Free energy of the spin-½ transverse-field Ising ferromagnet on the diamond lattice at T = 3

The infinite diamond lattice has sites A and B in each cell (x,y,z). The bonds are A–B, A–B(−1,0,0), A–B(0,−1,0), A–B(0,0,−1) and their translates, where a bare letter means cell 0. Each site has Pauli matrices X, Y, Z, and H is the sum of −XᵢXⱼ over bonds and −2 Zᵢ over sites. Bound f = −T ln tr e^(−H/T) per site.

Bounds are rounded outwards (lower ones down, upper ones up). Gaps and their scale Δ come from the printed numbers, and Δ is rounded up.

Cover the lattice with copies of a tile of N sites. The product of their Gibbs states gives Nf ≤ −T ln tr e^(−H_tile/T) + ⟨cut bonds⟩ (Gibbs–Bogoliubov). For a lower bound, put bonds related by H's symmetries in one class, and divide each coupling in the tile by the share of its class that the tiles keep. H is then the mean of that tiling's symmetric images, and as f is concave in H, Nf is at least the scaled tile's free energy.

The tile 1 = A, 2 = B has these levels.
even number of ↓: on ↑↑, ↓↓, [−4, −1; −1, 4] gives −√17, √17
odd number of ↓: on ↑↓, ↓↑, [0, −1; −1, 0] gives −1, 1
The trace is e^(1.37437) + e^(1/3) + e^(−1/3) + e^(−1.3744) ≈ 6.3177, and the cut bonds average zero, so f ≤ −2.7650. Scaling 1–2 by 4 makes the trace e^(1.88562) + e^(4/3) + e^(−4/3) + e^(−1.886) ≈ 10.7994, so f ≥ −3.5693.

The tile 1 = B(0,0,−1), 2 = A, 3 = B, 4 = A(0,0,1), repeated by (1,0,0), (0,1,0) and (0,0,2), has these levels.
even number of ↓: the characteristic polynomial has the factor E⁶ − 75E⁴ + 339E² − 9, and the levels are −8.377, −2.191, −1, −0.163, 0.163, 1, 2.191, 8.377
odd number of ↓: −5.866, −4.702, −3.511, −2.674, 2.674, 3.511, 4.702, 5.866
With them unrounded, the trace is e^(2.79) + e^(1.96) + e^(1.57) + e^(1.17) + e^(0.89) + … ≈ 41.645, so f ≤ −2.7968. Scaling 1–2, 2–3, 3–4 by 8/3 makes the trace e^(3.56) + e^(3.26) + e^(2.03) + e^(1.73) + e^(1.19) + … ≈ 85.94, so f ≥ −3.3403.

These are the bounds from the most compact tiles found, with times that leave out that search.
N | bonds kept | f ≥ | f ≤ | time
2 | 1 of 4 | −3.5693 | −2.7650 | 0.01 s
4 | 3 of 8 | −3.3403 | −2.7968 | <0.01 s
6 | 6 of 12 | −3.2078 | −2.8289 | 0.02 s
10 | 11 of 20 | −3.1645 | −2.8418 | 0.5 s

Now order the sites by z, then y, then x, then letter. Give each a shield, a few earlier sites, and let h be its bonds to earlier sites plus its field. By strong subadditivity, f is at least the mean over sites of ⟨h⟩ − T[S(site and shield) − S(shield)]. Each term alone is at least −T ln λmax(R), where R is e^(−h/T) traced over the site.
A has the earlier neighbours B(−1,0,0), B(0,−1,0), B(0,0,−1), and R has eigenvalues 2.582 (×6), 3.627 (×2). Its shield then grows by B(1,−1,0), B(0,1,−1).
B has the earlier neighbour A, and R = 2.582. Its shield then grows by B(1,−1,0), B(0,1,−1), B(1,0,−1), B(−1,0,0).
So −(3/2) ln(3.627 × 2.582) gives f ≥ −3.36. The Markov entropy decomposition instead minimizes that mean over density matrices that agree wherever their images under H's symmetries overlap, with shields grown to k sites. Its gap to the best tiling's f ≤ −2.8418 is given relative to Δ = 0.917, the most that the best lower bound lets f lie below −T ln 2.
k | unknown averages | f ≥ | gap/Δ | time
1 | 24 | −3.1693 | 36% | 0.2 s
2 | 34 | −3.0615 | 24% | 0.1 s
3 | 72 | −3.0567 | 23% | 0.4 s
4 | 386 | −3.0003 | 17% | 3 s
5 | 1545 | −2.9955 | 17% | 24 s

These are some uncertified averages in the density matrices that attain those bounds, with a dash where none of them holds the sites.
average | k = 1 | k = 2 | k = 5
⟨XX⟩ on A, B | 0.468 | 0.412 | 0.341
⟨Z⟩ on A | 0.458 | 0.481 | 0.503
⟨XX⟩ on B(−1,0,0), B(0,−1,0) | 0.795 | 0.407 | 0.220
⟨XX⟩ on A, B(1,−1,0) | – | 0.790 | 0.339

With translations as the only lattice symmetry, k = 3 gives −3.1080. For comparison, the high-temperature series −T ln 2 − 3T⁻¹ + (25/6)T⁻³ is no bound. It is set beside the bounds on f here.
T | k = 3 ≥ | tiles ≤ | series
12 | −8.576 | −8.528 | −8.565
6 | −4.678 | −4.571 | −4.640
3 | −3.057 | −2.841 | −2.925
3/2 | −2.592 | −2.268 | −1.805
3/4 | −2.534 | −2.155 | 5.357